Exactly solvable pieces for the SU(3) Heisenberg model on a modulated simple cubic lattice, J = (1, 1/4, 2/3)

SU(3) spins, each with three colours, sit on an infinite simple cubic lattice with a periodic pattern of couplings. Its 3D cell has four sites (A1 to A3, B), and B(1,1,1) is B shifted by (1,1,1) cells. Each cell's twelve bonds form three symmetry classes:
class 1, J₁ = 1: A1–B(1,1,1), A2–B, A3–B (making three-arm stars)
class 2, J₂ = 1/4: A1–B(1,0,0), A2–B(1,1,0), A3–B(1,0,1) (making three-arm stars)
class 3, J₃ = 2/3: A1–A2, A1–A2(1,0,1), A1–A3, A1–A3(1,1,0), A2–A3(0,1,0), A2–A3(0,0,−1) (making a connected net)
H = Σ J Pᵢⱼ counts each bond once, and Pᵢⱼ swaps two sites' colours. Bound the ground-state energy per site, e.

Decimal bounds are rounded outwards (lower ones down, upper ones up). Gaps and percentages come from the printed numbers.

Let pₖ be the mean of ⟨P⟩ over class k. The classes have 3/4, 3/4 and 3/2 bonds per site, so e = (3/4)p₁ + (3/16)p₂ + p₃. An operator inequality on a small piece, averaged over its symmetry copies, constrains p₁, p₂ and p₃ in any state. Minimizing e under such constraints gives a lower bound. A piece's sites are numbered as listed. The sum C of all swaps within a set equals Σ (column − row) over the boxes of its Young diagram, which has at most three rows, and subsets' diagrams combine by the Littlewood–Richardson rule. Diagrams are given by row lengths, in the order of the C terms.

Single bonds allow −1 ≤ p₁, p₂, p₃ ≤ 1, so e ≥ −31/16, with the optimum p = (−1, −1, −1).

Stars.
(a) On the four-arm star {B, A2, A3, A1(−1,0,0), A1(−1,−1,−1)}, P₁₂+P₁₃+P₁₄+P₁₅ = C(1…5) − C(2…5) has minimum −2, at [2,2,1] [2,2] (C = −2, 0) and [3,1,1] [3,1] (C = 0, 2), and next −1, at [4,1] [4] (C = 5, 6). Its bonds 1–2, 1–3, 1–5 (class 1) and 1–4 (class 2) give 3p₁ + p₂ ≥ −2, which the last optimum's −4 violates.
(b) On the five-arm star {A1, A2, A3, A2(1,0,1), A3(1,1,0), B(1,1,1)}, P₁₂+P₁₃+P₁₄+P₁₅+P₁₆ = C(1…6) − C(2…6) has minimum −2, at [3,2,1] [3,2] (C = 0, 2) and [4,1,1] [4,1] (C = 3, 5), and next −1, for example at [2³] [2,2,1] (C = −3, −2). Its bonds 1–6 (class 1) and 1–2, 1–3, 1–4, 1–5 (class 3) give p₁ + 4p₃ ≥ −2, which the last optimum's −5 violates.
(c) On the six-arm star {B, A2, A3, A1(−1,0,0), A2(−1,−1,0), A3(−1,0,−1), A1(−1,−1,−1)}, P₁₂+P₁₃+P₁₄+P₁₅+P₁₆+P₁₇ = C(1…7) − C(2…7) has minimum −2, at [3,3,1] [3,3] (C = 1, 3), [4,2,1] [4,2] (C = 3, 5) and [5,1,1] [5,1] (C = 7, 9), and next −1. Its bonds 1–2, 1–3, 1–7 (class 1) and 1–4, 1–5, 1–6 (class 2) give 3p₁ + 3p₂ ≥ −2, which the last optimum's −6 violates.
By (a), (b) and (c), e = (5/32)(3p₁ + p₂) + (1/4)(p₁ + 4p₃) + (1/96)(3p₁ + 3p₂) ≥ −5/16 − 1/2 − 1/48 = −5/6, now at p = (−2/3, 0, −1/3).

Complete multipartite pieces.
(d) On the square {A1, B, A2, A3} (opposite corners first), P₁₃+P₁₄+P₂₃+P₂₄ = C(1…4) − C(3,4) − C(1,2) has minimum −2, at [2,1,1] [2] [1,1] (C = −2, 1, −1) and [2,2] [2] [2] (C = 0, 1, 1), up to swapping like groups of sites, and next 0, for example at [2,1,1] [1,1] [1,1] (C = −2, −1, −1). Its bonds 2–3, 2–4 (class 1) and 1–3, 1–4 (class 3) give 2p₁ + 2p₃ ≥ −2, which the last optimum's −2 just meets.
They gain nothing, as p = (−2/3, 0, −1/3) still satisfies all 3 inequalities kept for these pieces. The others are p₁ + p₂ + 2p₃ ≥ −2, from equal weights on the square {A1, A2(1,0,0), B(1,0,0), A3(1,1,0)} (opposite corners first); and 2p₂ + 2p₃ ≥ −2, from equal weights on the square {A1, A2(0,−1,0), A3, B(1,0,0)} (opposite corners first).

Trial states give upper bounds.
A group of n sites, antisymmetrized in n colours, has P = −1 inside. Between groups of n and m sites with s colours in common, ⟨P⟩ = s/(nm).
Colour {A1, A3(1,1,0)} with 1,2, {A2, B} with 2,3, {A3, A1(−1,−1,0)} with 1,3, {A2(0,0,1), B(0,0,1)} with 1,2, {A3(0,0,1), A2(0,0,2)} with 2,3 and {A1(0,0,2), B(1,1,3)} with 1,3, and repeat by (2,0,−1), (1,1,1) and (0,1,0). Then p₁ = (3 × (−1) + 6 × 1/4)/9 = −1/6, p₂ = 1/4 and p₃ = (3 × (−1) + 15 × 1/4)/18 = 1/24, so e ≤ −7/192 < −0.0364.
Colour {A1, A2, A1(−1,0,−1)} with 1,2,3, {A3, B, A1(−1,−1,−1)} with 1,2,3, {A2(0,0,1), A3(0,0,1), B(0,0,1)} with 1,2,3 and {A2(0,0,2), A3(0,0,2), B(0,0,2)} with 1,2,3, and repeat by (1,1,2), (1,0,0) and (0,1,−1). Then p₁ = (6 × (−1) + 3 × 1/3)/9 = −5/9, p₂ = 1/3 and p₃ = (2 × (−1) + 16 × 1/3)/18 = 5/27, so e ≤ −73/432 < −0.1689.
Random colours have e = 31/48, and the second state gains 22/27 on that.

Each row keeps the pieces above it, except in the last column. Gaps run from the exact fractions above to the −73/432 of the second state, relative to that gain.
pieces added | inequalities kept for these pieces (the strongest for each left side) | e ≥ | gap | e ≥ from these and single bonds
single bonds | 6 | −1.9375 | 217% | −1.9375
stars | 19 | −0.8334 | 82% | −0.8334
complete multipartite pieces | 3 | −0.8334 | 82% | −1.0000
The last column also rests on:
  for complete multipartite pieces, e = (1/16)p₃ + (9/32)(2p₁ + 2p₃) + (3/16)(p₁ + p₂ + 2p₃) ≥ −1/16 − 9/16 − 3/8 = −1
Of the inequalities kept in all rows together, 16 aren't printed above, as no bound in the table needs them.

So −0.8334 ≤ e ≤ −0.1689. The second state leaves slack 2/3 in (a), 59/27 in (b) and 4/3 in (c). Multiplied by 5/32, 1/4 and 1/96, that is 16%, 82% and 2% of the gap of 287/432. With e ≤ −73/432, single bonds and the lettered inequalities force −0.750 ≤ p₃ ≤ 0.394.

With unweighted pieces alone, the bound depends on the number of colours as follows:
colours | inequalities that decide | e ≥
2 | 3p₁ + p₂ ≥ −1 (four-arm star); p₁ + 4p₃ ≥ −1 (five-arm star); 3p₁ + 3p₂ ≥ −1 (six-arm star) | −5/12
3 | 3p₁ + p₂ ≥ −2 (four-arm star); p₁ + 4p₃ ≥ −2 (five-arm star); 3p₁ + 3p₂ ≥ −2 (six-arm star) | −5/6
4 | 3p₁ + p₂ ≥ −3 (four-arm star); p₁ + 4p₃ ≥ −3 (five-arm star); 3p₁ + 3p₂ ≥ −3 (six-arm star) | −5/4
5 | p₁ ≥ −1 (bond); p₁ + 4p₃ ≥ −4 (five-arm star); p₁ + p₂ + 4p₃ ≥ −4 (six-arm star) | −3/2
6 | p₁ ≥ −1 (bond); p₃ ≥ −1 (bond); p₁ + p₂ + 4p₃ ≥ −5 (six-arm star) | −7/4
8 | p₁ ≥ −1 (bond); p₂ ≥ −1 (bond); p₃ ≥ −1 (bond) | −31/16